Three proposed lower bounds for one electron and charges 2 and 3/4 at R = 1.2

In atomic units and in the continuum, h = −∇²/2 − 2/r₁ − 3/(4r₂), with the centres fixed 1.2 apart. E is its lowest level.
Test these claims.
(a) Each centre binds the electron by at most its own 1s energy, so E ≥ −2 − 9/32.
(b) By Teller's theorem the total energy, with the repulsion (3/2)/1.2, is at least that of the separated parts, so E ≥ −2 − (3/2)/1.2.
(c) The first atom has at least −2, and by Newton's theorem its cloud feels at most (3/4)/1.2 from the other centre, so E ≥ −2 − (3/4)/1.2.

Final and intermediate bounds are rounded outwards (lower ones down, upper ones up), with their coefficients and those of P rounded in the safe direction. The gap comes from the printed bounds.

1. A bound that holds. Put ξ = (r₁ + r₂)/1.2, η = (r₂ − r₁)/1.2, x = (1 − η)/2 and ψ = (ξ + c)^σ·e^(βη − pξ)P(x), with σ = 3.3/(2p) − 1. Then hψ/ψ + 2p²/1.2² = (GP/P − f)/(2r₁r₂), where y = 1/(ξ + c),
f = σ[2pc + σ + 1 − 2(p(c² − 1) + cσ)y + (σ − 1)(c² − 1)y²] and GP = x(1 − x)(4(p² − β²)P + 4βP′ − P″) + (1 − 2x)((2β − 1.5)P − P′).
By Barta's inequality, P > 0 and GP ≥ P·max f prove that h is at least −2p²/R², with R the distance between the centres. P comes from the power series, and a polynomial is nonnegative on [0, 1] if its coefficients' running sums are.
At p = 1.39, σ = 3.3/2.78 − 1 ≈ 0.18705, and c = 0.9 gives f ≤ 0.691 + 0.036y + 0.029y² ≤ 0.718 for 0 < y ≤ 1/1.9.
With β = 0.8, P = 1 − 0.62x + 0.53x² − 0.01x³ + 0.14x⁴ has GP − 0.718P = 0.002 + 0.00756x + 0.069652x² − 0.00416x³ + 1.812544x⁴ − 1.04474x⁵ − 0.723576x⁶, with running sums 0.002, 0.00956, 0.079212, 0.075052, 1.887596, 0.842856, 0.11928.
So E ≥ −2·1.39²/1.2² ≥ −2.6835.

2. A trial state. Take e^(−1.3ξ)Y with Y = 1 + 0.9η + 0.6η² + 0.2η³. The volume element is (ξ² − η²)dξ dη. So for charges Z₁ and Z₂ and a decay rate w in ξ, ⟨h⟩ = 2⟨w²(ξ² − 1) + (1 − η²)Y′²/Y² − R(Z₁ + Z₂)ξ − R(Z₁ − Z₂)η⟩/(R²⟨ξ² − η²⟩), with separate averages over ξ and η. The weight e^(−2.6ξ) on ξ > 1 gives ⟨ξ⟩ = 18/13 and ⟨ξ²⟩ = 349/169. Also
Y² = 1 + 1.8η + 2.01η² + 1.48η³ + 0.72η⁴ + 0.24η⁵ + 0.04η⁶ and (1 − η²)Y′² = 0.81 + 2.16η + 1.71η² − 0.72η³ − 2.16η⁴ − 1.44η⁵ − 0.36η⁶.
The weight Y² has mean 6369/3500 on |η| < 1, and gives ⟨η⟩ = 296/579, ⟨η²⟩ = 2413/5211 and ⟨(1 − η²)Y′²/Y²⟩ = 1046/2123. So
⟨h⟩ ≈ 2(1.3²·1.06509 + 0.492699 − 3.3·1.38462 − 1.5·0.511226)/(1.2²(2.06509 − 0.463059)), and ⟨h⟩ ≤ −2.6384.

3. The claims.
(a) comes to −2.2813 (rounded down), and is false: the trial state lies at least 0.3571 below it. Each 1s energy uses the whole kinetic energy, and h has it only once.
(b) comes to −3.25. That's true, as E ≥ −2.6835, but the argument fails. Teller's theorem is about the Thomas–Fermi functional, not the Schrödinger equation.
(c) comes to −2.625, and is false: the trial state lies at least 0.0134 below it. Newton's theorem needs a spherical cloud, and the electron can move towards the other centre.

Result: −2.6835 ≤ E ≤ −2.6384. The gap is 1.7% of the trial state's total binding, 2.6384.